Free energy of the spin-½ Heisenberg model in a field on the bilayer square lattice with two types of bond at T = 4

The infinite bilayer square lattice has sites A and B in each cell (x,y). With a bare letter meaning cell 0, the bonds of type 1 are the translates of A–A(1,0), A–B and B–B(1,0); those of type 2 are the translates of A–A(0,1) and B–B(0,1). Each site has Pauli matrices σ = (X, Y, Z), and H is the sum of σᵢ·σⱼ over bonds of type 1, −(1/2) σᵢ·σⱼ over bonds of type 2 and −Zᵢ over sites. Bound f = −T ln tr e^(−H/T) per site.

Bounds are rounded outwards (lower ones down, upper ones up). Gaps and their scale Δ come from the printed numbers, and Δ is rounded up.

Cover the lattice with copies of a tile of N sites. The product of their Gibbs states gives Nf ≤ −T ln tr e^(−H_tile/T) + ⟨cut bonds⟩ (Gibbs–Bogoliubov).

The tile 1 = A, 2 = B has these levels, with Sᶻ = ΣZᵢ/2.
total spin 0: −3
total spin 1: 1
These are without the field, which adds −2 Sᶻ.
The trace is e^(3/4) + e^(1/4) + e^(−1/4) + e^(−3/4) ≈ 4.6522, and the cut bonds add 0.0304, so f ≤ −3.0594.

The tile 1 = A(−1,0), 2 = B(−1,0), 3 = A, 4 = B, repeated by (2,0) and (0,1), has these levels.
total spin 0: −8, 0
total spin 1: −4, 0 (×2)
total spin 2: 4
These are without the field, which adds −2 Sᶻ.
The trace is e^(2) + e^(3/2) + e^(1) + 3e^(1/2) + 4 + … ≈ 26.081, and the cut bonds average zero, so f ≤ −3.2612.

The tile 1 = A(−1,0), 2 = B(−1,0), 3 = A, 4 = B, 5 = A(1,0), 6 = B(1,0), repeated by (3,0) and (0,1), has these levels.
total spin 0: the characteristic polynomial has the factor E³ + 15E² + 27E − 51, and the levels are −12.518, −5, −3.611, −1, 1.128
total spin 1: the characteristic polynomial has the factor E⁴ + 10E³ − 8E² − 138E + 7, and the levels are −9.241, −2 − √17, −5, −4.296, −3, 0.051, 1, −2 + √17, 3.486
total spin 2: −3, 1 (×2), 3, 5
total spin 3: 7
These are without the field, which adds −2 Sᶻ.
With them unrounded, the trace is e^(3.13) + e^(2.81) + e^(2.31) + e^(2.03) + e^(1.81) + … ≈ 145.54, and the cut bonds add −0.0098, so f ≤ −3.3219.

These are the bounds from the tiles found to keep the most squared coupling, with times that leave out that search.
N | bonds kept | f ≤ | time
2 | 1 of 5 | −3.0594 | 0.02 s
4 | 4 of 10 | −3.2612 | 0.02 s
6 | 7 of 15 | −3.3219 | 0.03 s
8 | 10 of 20 | −3.3524 | 0.04 s
10 | 13 of 25 | −3.3707 | 0.2 s
12 | 16 of 30 | −3.3829 | 3 s

Now order the sites by y, then x, then letter. Give each a shield, a few earlier sites, and let h be its bonds to earlier sites plus its field. By strong subadditivity, f is at least the mean over sites of ⟨h⟩ − T[S(site and shield) − S(shield)]. Each term alone is at least −T ln λmax(R), where R is e^(−h/T) traced over the site.
A has the earlier neighbours A(−1,0), A(0,−1), and R has eigenvalues 2.161, 2.192, 2.348, 2.658. Its shield then grows by B(−1,0), A(1,−1), B(0,−1).
B has the earlier neighbours A, B(−1,0), B(0,−1), and R has eigenvalues 2.046, 2.168, 2.371, 2.417, 2.608, 2.829, 2.911, 3.335. Its shield then grows by B(1,−1), B(2,−1).
So −2 ln(2.658 × 3.335) gives f ≥ −4.37. The Markov entropy decomposition instead minimizes that mean over density matrices that agree wherever their images under H's symmetries overlap, with shields grown to k sites. Its gap to the best tiling's f ≤ −3.3829 is given relative to Δ = 0.809, the most that the best lower bound lets f lie below −T ln 2.
k | unknown averages | f ≥ | gap/Δ | time
2 | 40 | −3.7585 | 46% | 0.2 s
3 | 61 | −3.6698 | 35% | 0.2 s
4 | 226 | −3.6121 | 28% | 0.5 s
5 | 874 | −3.5806 | 24% | 4 s

These are some uncertified averages in the density matrices that attain those bounds.
average | k = 2 | k = 3 | k = 5
⟨XX⟩ on A, A(1,0) | −0.337 | −0.312 | −0.302
⟨ZZ⟩ on A, A(1,0) | −0.311 | −0.290 | −0.279
⟨XX⟩ on A, B | −0.346 | −0.318 | −0.299
⟨ZZ⟩ on A, B | −0.321 | −0.295 | −0.276
⟨XX⟩ on A, A(0,1) | 0.196 | 0.193 | 0.129
⟨ZZ⟩ on A, A(0,1) | 0.190 | 0.193 | 0.137
⟨Z⟩ on A | 0.107 | 0.112 | 0.117
⟨ZZ⟩ on A, B(−1,0) | 0.322 | 0.175 | 0.141
⟨ZZ⟩ on A(−1,0), A(0,−1) | −0.382 | −0.365 | −0.078

With translations as the only lattice symmetry, k = 4 gives −3.6216. For comparison, the high-temperature series −T ln 2 − (25/8)T⁻¹ − (3/8)T⁻² + (751/192)T⁻³ is no bound. It is set beside the bounds on f here.
T | k = 4 ≥ | tiles ≤ | series
16 | −11.296 | −11.247 | −11.286
8 | −5.959 | −5.858 | −5.934
4 | −3.613 | −3.382 | −3.516
2 | −2.974 | −2.467 | −2.554
1 | −3.063 | −2.251 | −0.282